Glauber dynamics of the Ising antiferromagnet on the martini lattice

Every site of the martini lattice, a honeycomb with every second site replaced by a triangle (each triangle site has 2 triangle bonds and 1 linking bond; each lone site has 3 linking bonds) has a spin + or −. A configuration's weight has a factor 1/4 per triangle bond with equal spins and 5/6 per linking bond with equal spins. At rate 1 each site is redrawn given the rest. Bound the generator's least nonzero decay rate Δ, for all large periodic systems whose sides are multiples of 6 cells.

All bounds and ranges are rounded outwards (lower limits down, upper ones up). The percentage width comes from the printed bounds.

Dobrushin's bound. A one-site difference between two coupled copies heals at rate 1. It spreads to a neighbour no faster than its influence, the total variation by which it changes that neighbour's law. So Δ ≥ 1 − Σ influence. Throughout, outside neighbours are treated as independent, even if shared or adjacent, which only adds cases. A site's law, as one neighbour (the partner) changes, with one row for each value of its odds:
other neighbours | odds +:− without the partner | P(+) if the partner is +, − | influence
triangle site, triangle bond:
triangle +, linking + | 5:24 | 5/101, 5/11 | 450/1111
triangle +, linking − | 3:10 | 3/43, 6/11 | 225/473
triangle −, linking + | 10:3 | 5/11, 40/43 | 225/473
triangle −, linking − | 24:5 | 6/11, 96/101 | 450/1111
triangle site, linking bond:
triangle ++ | 1:16 | 5/101, 3/43 | 88/4343
triangle +− | 1:1 | 5/11, 6/11 | 1/11
triangle −− | 16:1 | 40/43, 96/101 | 88/4343
lone site, linking bond:
linking ++ | 25:36 | 125/341, 5/11 | 30/341
linking +− | 1:1 | 5/11, 6/11 | 1/11
linking −− | 36:25 | 6/11, 216/341 | 30/341
Here weighting triangle and lone sites 7:2 multiplies each term by the neighbour's weight over the site's, and 1 − max(2·225/473 + (2/7)·1/11, (21/2)·1/11) gives Δ ≥ 75/3311.

Pairs. Minus the generator is a sum H of projectors hₓ = 1 − (conditional average over site x), which commute unless adjacent, so H² ≥ H + Σ{h,h′} over bonds. Also {h,h′} ≥ −c(th + h′/t) for any t > 0, with c the two sites' maximal correlation given the rest. The largest distinct values:
bond | their odds without each other | joint weights | c²
triangle | 3:10, 3:10 | [[9,120], [120,100]] | 13500²/(129·220·129·220) = 50625/223729
linking | 1:1, 1:1 | [[5,6], [6,5]] | 11²/(11·11·11·11) = 1/121
So the largest c on each bond equals the largest influence, and this gains nothing on Dobrushin.

The coefficient of h may depend on the other sites, which h leaves alone. An exact check shows {h,h′} + ah + a′h′ ≥ 0 with these a, listed by the site's odds without its partner, for partner +, −:
triangle site, triangle bond: 5:24 → 0.406, 0.405; 10:3 → 0.476, 0.476; 24:5 → 0.405, 0.406; 3:10 → 0.476, 0.476
lone site, linking bond: 25:36 → 0.303, 0.293; 1:1 → 0.308, 0.308; 36:25 → 0.293, 0.303
triangle site, linking bond: 1:16 → 0.096, −0.043; 1:1 → 0.027, 0.027; 16:1 → −0.043, 0.096
Over its bonds, a site's a add up, for example, to 2·0.406 + 0.096 = 0.908 amid triangle ++, linking + (triangle); 0.405 + 0.476 + 0.027 = 0.908 amid triangle +−, linking + (triangle); 2·0.476 − 0.043 = 0.909 amid triangle ++, linking − (triangle); 0.405 + 0.476 + 0.027 = 0.908 amid triangle +−, linking − (triangle); 2·0.476 − 0.043 = 0.909 amid triangle −−, linking + (triangle); 2·0.406 + 0.096 = 0.908 amid triangle −−, linking − (triangle); 0.293 + 2·0.308 = 0.909 amid linking ++− (lone). The largest possible sum is 0.909, so Δ ≥ 0.091.

Clusters. A semidefinite program shares the products in H² among the bonds and the connected sets of k sites, so that each set's Σb{h,h′} + Σah is ≥ 0 for every boundary. Then Δ ≥ 1 − Σa, summed over the sets that contain a site.
k | shapes | boundary cases | Δ ≥ (each a constant) | Δ ≥ (each a depends on the neighbours) | unknowns in the latter | seconds
2 | 2 | 19 | 0.0232 | 0.0924 | 20 | 0.01
3 | 3 | 59 | 0.515 | 0.5183 | 66 | 0.1
4 | 4 | 107 | 0.5202 | 0.5217 | 110 | 0.4
5 | 5 | 241 | 0.5219 | 0.5222 | 190 | 7
Without the positive products of non-neighbours, k = 5 gives 0.5187.

Upper bound. Δ ≤ ⟨H²⟩/⟨H⟩ for any test function. Take Σεₓuₓ, with u = 1, −1 on +, − and ε having phases in multiples of π/3 whose differences have mean cosine −1/2 on triangle bonds and −1 on linking bonds (averaging over the pattern's symmetric images gives every such bond that mean), of size 2:1 on triangle and lone sites. With dₓ = hₓuₓ, the ratio is 1 + 2Σ_bonds Re(ε*ε′)⟨dd′⟩/Σ_sites |ε|²⟨d²⟩. Each average lies between its extremes over all boundary conditions of a surrounding patch:
patch | ⟨d²⟩ triangle | ⟨d²⟩ lone | ⟨dd′⟩ triangle | ⟨dd′⟩ linking | Δ ≤
6 sites (0.02 s) | 0.723 to 0.726 | 0.961 to 0.989 | 0.3168 to 0.3176 | 0.0636 to 0.0659 | 0.5295
10 sites (0.03 s) | 0.7241 to 0.7245 | 0.9754 to 0.9757 | 0.3171 to 0.3173 | 0.0647 to 0.0649 | 0.5262
14 sites (0.05 s) | 0.7242 to 0.7245 | 0.97558 to 0.97563 | 0.31711 to 0.31718 | 0.06476 to 0.0648 | 0.5261
20 sites (0.7 s) | 0.72434 to 0.72437 | 0.975604 to 0.97561 | 0.317142 to 0.317149 | 0.06477 to 0.06479 | 0.5260
Per cell, the last is 1 + (−12·0.317142 − 12·0.06477)/(12·0.72437 + 0.97561). So 0.5222 ≤ Δ ≤ 0.5260, a width of 0.72% of the upper bound.